Sharing the kinetic energy among the terms of the potential 10r + r³ + r⁶

In the continuum in three dimensions, H = −∇² + V(r) (ħ = 1, mass ½), with V(r) = 10r + r³ + r⁶. Bound the lowest level E for ℓ = 0, ℓ = 1 and ℓ = 3 by splitting H into three one-term problems. Errors, in brackets, are relative to the kinetic energy.

Bounds are rounded outwards (lower ones down, upper ones up), and the scaled levels ε are rounded down. Errors come from the printed numbers.

Give each term a share x of T = −∇². The lowest level of a sum is at least the sum of the lowest levels, which by scaling are 10^(2/3) x^(1/3) ε for 10r, x^(3/5) ε for r³ and x^(3/4) ε for r⁶. Each ε is the level for coefficients of unit size. It depends on λ, where the centrifugal term is (λ² − ¼)/r². Validated node counts bound ε from below. The best shares make ⟨T⟩ equal in the pieces' own ground states. Next, λ²/r² can have its own shares y, so that a piece's kinetic part is proportional to x(−d²/dr² − 1/(4r²)) + yλ²/r², and its own λ is λ√(y/x). The best y make the pieces agree on ⟨1/r²⟩ too. Moments are uncertified, as is a piece's slack, which is its energy in the true state minus its lowest level. Errors are measured from the middle of the true level's interval.

For ℓ = 0, λ = 0.5, and the true level has 11.89243 < E < 11.89244, ⟨T⟩ ≈ 4.84 and ⟨1/r²⟩ ≈ 6.51. With ε = 2.3381, 3.45056 and 4.33859, equal shares give 7.525 + 1.785 + 1.903, or E ≥ 11.21 (14%), and ⟨T⟩ ≈ 7.52, 3.21 and 4.28. Shares 0.66, 0.124 and 0.216 give 9.4488 + 0.9861 + 1.3746, or E ≥ 11.809 (1.7%), with ⟨T⟩ ≈ 4.77, 4.77 and 4.77, and ⟨1/r²⟩ ≈ 6.89, 6.01 and 5.42. With both kinds of share:
term | x | y | own λ | ε | level | ⟨1/r²⟩ | share of slack
10r | 0.61 | 0.74 | 0.55071 | 2.39481 | 9.4272 | 6.51 | 44%
r³ | 0.13 | 0.105 | 0.44936 | 3.31887 | 0.9758 | 6.52 | 2%
r⁶ | 0.26 | 0.155 | 0.38605 | 3.92322 | 1.4285 | 6.52 | 54%
This sums to E ≥ 11.831 (1.3%), so y removes 26% of the error. The radial function exp(−½(r/b)²) has ⟨H⟩ ≈ 1.5/b² + 11.28379b + 2.25676b³ + 13.125b⁶. At b = 0.555 that is 4.86973 + 6.26250 + 0.38580 + 0.38358, so E ≤ 11.9017 (0.19%).

For ℓ = 1, λ = 1.5, and the true level has 18.3389 < E < 18.3390, ⟨T⟩ ≈ 8.28 and ⟨1/r²⟩ ≈ 2.16. With ε = 3.36125, 6.19185 and 8.46549, equal shares give 10.818 + 3.203 + 3.714, or E ≥ 17.73 (7.4%), and ⟨T⟩ ≈ 10.8, 5.77 and 8.36. Shares 0.504, 0.138 and 0.358 give 12.416 + 1.887 + 3.918, or E ≥ 18.22 (1.4%), with ⟨T⟩ ≈ 8.21, 8.20 and 8.21, and ⟨1/r²⟩ ≈ 2.30, 2.11 and 1.95. With both kinds of share:
term | x | y | own λ | ε | level | ⟨1/r²⟩
10r | 0.4 | 0.572 | 1.7937 | 3.63273 | 12.4238 | 2.16
r³ | 0.14 | 0.13 | 1.4454 | 6.03613 | 1.8554 | 2.16
r⁶ | 0.46 | 0.298 | 1.2073 | 7.17297 | 4.0065 | 2.16
This sums to E ≥ 18.285 (0.65%), so y removes 55% of the error. The radial function r exp(−½(r/b)^2.2) has ⟨H⟩ ≈ 3.02301/b² + 13.75324b + 3.37503b³ + 20.9058b⁶. At b = 0.604 that is 8.2864 + 8.3070 + 0.7437 + 1.0151, so E ≤ 18.353 (0.17%).

For ℓ = 3, λ = 3.5, and the true level has 31.8589 < E < 31.8590, ⟨T⟩ ≈ 16.6 and ⟨1/r²⟩ ≈ 1.02. With ε = 5.05092, 12.2734 and 18.9027, equal shares give 16.255 + 6.349 + 8.292, or E ≥ 30.89 (5.8%), and ⟨T⟩ ≈ 16.3, 11.4 and 18.7. Shares 0.325, 0.133 and 0.542 give 16.119 + 3.658 + 11.941, or E ≥ 31.71 (0.90%), with ⟨T⟩ ≈ 16.5, 16.5 and 16.5, and ⟨1/r²⟩ ≈ 1.08, 1.02 and 0.975. With both kinds of share:
term | x | y | own λ | ε | level | ⟨1/r²⟩
10r | 0.21 | 0.365 | 4.6143 | 5.87633 | 16.2123 | 1.02
r³ | 0.12 | 0.134 | 3.6985 | 12.9109 | 3.6180 | 1.02
r⁶ | 0.67 | 0.501 | 3.0266 | 16.1985 | 11.9958 | 1.02
This sums to E ≥ 31.826 (0.20%), so y removes 78% of the error. The radial function r³ exp(−½(r/b)^2.4) has ⟨H⟩ ≈ 6.8974/b² + 16.78967b + 5.4262b³ + 41.7955b⁶. At b = 0.645 that is 16.5793 + 10.8293 + 1.4560 + 3.0095, so E ≤ 31.875 (0.097%).